Quantum Max Cut on a 4-regular graph with 10 vertices and 20 edges

On 10 qubits, hᵢⱼ = (1 − SWAPᵢⱼ)/2 projects on a singlet. Bound the top eigenvalue λ of Σ hᵢⱼ over the 20 edges 1–2, 1–3, 1–8, 1–9, 2–3, 2–4, 2–5, 3–4, 3–6, 4–5, 4–9, 5–6, 5–7, 6–7, 6–10, 7–8, 7–10, 8–9, 8–10, 9–10.

Bounds are rounded outwards (lower ones down, upper ones up). Percentages come from the printed bounds, and the share of λ that the matching achieves is rounded down.

Any state's score bounds λ from below. A maximum cut, {1,3,5,7,9,10} | {2,4,6,8}, misses 1–3, 1–9, 2–4, 5–7, 7–10, 9–10, and scores 14/2 as a product state. Singlets on the matching 1–9, 2–4, 3–6, 5–7, 8–10 leave 1/4 on the other edges, and score 5 + 15/4 = 8.75.

From above, a star of d edges has Σh ≤ (d+1)/2, so the positive parts of 2⟨h⟩ − 1 form a fractional matching. Its dual, yᵢ + yⱼ ≥ 1 with y = 1/2 on every vertex, gives λ ≤ (20 + 5)/2 = 12.5.

Squares of Hermitian operators are nonnegative, and expand by h² = h and {hᵢⱼ, hᵢₖ} = (hᵢⱼ + hᵢₖ − hⱼₖ)/2. Images are under (1 5)(3 4)(6 9)(7 8).
  (6 − 3(h₁,₂ + h₁,₈) − 2(h₁,₃ + h₁,₉))² = 36 − 16.5(h₁,₂ + h₁,₈) − 12(h₁,₃ + h₁,₉) − 3(h₂,₃ + h₂,₉ + h₃,₈ + h₈,₉) − 4.5h₂,₈ − 2h₃,₉, weight 5, 2 images
  (2 − (h₁,₂ + h₂,₃ + h₂,₄ + h₂,₅))² = 4 − 1.5(h₁,₂ + h₂,₃ + h₂,₄ + h₂,₅) − 0.5(h₁,₃ + h₁,₄ + h₁,₅ + h₃,₄ + h₃,₅ + h₄,₅), weight 10
  (7 − 2h₁,₃ − 3(h₂,₃ + h₃,₆) − 4h₃,₄)² = 49 − 14h₁,₃ − 19.5(h₂,₃ + h₃,₆) − 24h₃,₄ − 3(h₁,₂ + h₁,₆) − 4h₁,₄ − 6(h₂,₄ + h₄,₆) − 4.5h₂,₆, weight 3, 2 images
  (2 − (h₁,₈ + h₇,₈ + h₈,₉ + h₈,₁₀))² = 4 − 1.5(h₁,₈ + h₇,₈ + h₈,₉ + h₈,₁₀) − 0.5(h₁,₇ + h₁,₉ + h₁,₁₀ + h₇,₉ + h₇,₁₀ + h₉,₁₀), weight 40, 2 images
  (9 − 3(h₁,₉ + h₈,₉) − 4h₄,₉ − 5h₉,₁₀)² = 81 − 27(h₁,₉ + h₈,₉) − 34h₄,₉ − 40h₉,₁₀ − 6(h₁,₄ + h₄,₈) − 4.5h₁,₈ − 7.5(h₁,₁₀ + h₈,₁₀) − 10h₄,₁₀, weight 3, 2 images
  (2 − (h₆,₁₀ + h₇,₁₀ + h₈,₁₀ + h₉,₁₀))² = 4 − 1.5(h₆,₁₀ + h₇,₁₀ + h₈,₁₀ + h₉,₁₀) − 0.5(h₆,₇ + h₆,₈ + h₆,₉ + h₇,₈ + h₇,₉ + h₈,₉), weight 14
  (3 − 2(h₁,₂ + h₁,₃ + h₂,₃))² = 9 − 6(h₁,₂ + h₁,₃ + h₂,₃), weight 9, 2 images
  (3 − 2(h₇,₈ + h₇,₁₀ + h₈,₁₀))² = 9 − 6(h₇,₈ + h₇,₁₀ + h₈,₁₀), weight 6
The weighted sum is ≥ 0, with constant 2×5×36 + 10×4 + 2×3×49 + 2×40×4 + 2×3×81 + 14×4 + 2×9×9 + 6×9 = 1772. Dropping non-edges, each coefficient of −h should reach 161:
  1–2, 2–5: 5×16.5 + 10×1.5 + 3×3 + 9×6 = 160.5, short by 0.5 each
  1–3, 4–5: 5×12 + 10×0.5 + 3×14 + 9×6 = 161
  1–8, 5–7: 5×16.5 + 40×1.5 + 3×4.5 = 156, short by 5 each
  1–9, 5–6: 5×12 + 40×0.5 + 3×27 = 161
  2–3, 2–4: 5×3 + 10×1.5 + 3×19.5 + 3×6 + 9×6 = 160.5, short by 0.5 each
  3–4: 10×0.5 + 2×3×24 = 149, short by 12
  3–6, 4–9: 3×19.5 + 3×34 = 160.5, short by 0.5 each
  6–7, 8–9: 5×3 + 40×1.5 + 3×27 + 14×0.5 = 163
  6–10, 9–10: 40×0.5 + 3×40 + 14×1.5 = 161
  7–8: 2×40×1.5 + 14×0.5 + 6×6 = 163
  7–10, 8–10: 40×0.5 + 40×1.5 + 3×7.5 + 14×1.5 + 6×6 = 159.5, short by 1.5 each
Since h ≤ 1, λ ≤ (1772 + 28)/161 < 11.1802.

Diagonalization certifies 9.96696 ≤ λ ≤ 9.96697. Measured from the lower end, the stars are 25% off and these squares 12%. At level k of a hierarchy, a semidefinite program finds the best sum of squares of degree-k polynomials in Paulis or swaps:
  Pauli level 1 (25 moments): λ ≤ 13.1974, 32% off
  swap level 1 (351 moments, 0.2 s): λ ≤ 10.3462, 3.8% off
  Pauli level 2 (351 moments, 0.5 s): λ ≤ 10.1081, 1.4% off
  swap level 1 plus products of two edges (1871 moments, 15 s): λ ≤ 9.96697, <0.001% off

Uncertified ⟨h⟩ at swap level 1 (in brackets, the top eigenstate), for one edge of each symmetry class: 0.62 (0.59) on 1–2, 0.46 (0.50) on 1–3, 0.54 (0.35) on 1–8, 0.51 (0.59) on 1–9, 0.37 (0.33) on 2–3, 0.65 (0.76) on 3–4, 0.63 (0.47) on 3–6, 0.38 (0.41) on 6–7, 0.60 (0.63) on 6–10, 0.66 (0.83) on 7–8, 0.41 (0.31) on 7–10. The relaxation puts 12.014 on the 36 pairs within {1,3…10}, where a total spin ≥ 1/2 allows (9 − 1)(9 + 3)/8 = 12. That constraint alone gains almost nothing.

Total spin 5 scores 0. For each lower total spin S, the top eigenvalue, and its bound from swap level 1 with ⟨hS²⟩ = S(S+1)⟨h⟩ imposed:
  S = 4, irrep [9,1], dimension 10 − 1 = 9: x/2 ≈ 3.207, where x² − 10x + 23 = 0; bound 3.379
  S = 3, irrep [8,2], dimension 45 − 10 = 35: 5.951; bound 6.262
  S = 2, irrep [7,3], dimension 120 − 45 = 75: 8.017; bound 8.379
  S = 1, irrep [6,4], dimension 210 − 120 = 90: 9.410; bound 9.763
  S = 0, irrep [5,5], dimension 252 − 210 = 42: 9.967; bound 10.318
Only S = 0 has a bound reaching λ.

By the printed squares alone, the matching achieves 8.75/11.1802 ≥ 78.2% of λ.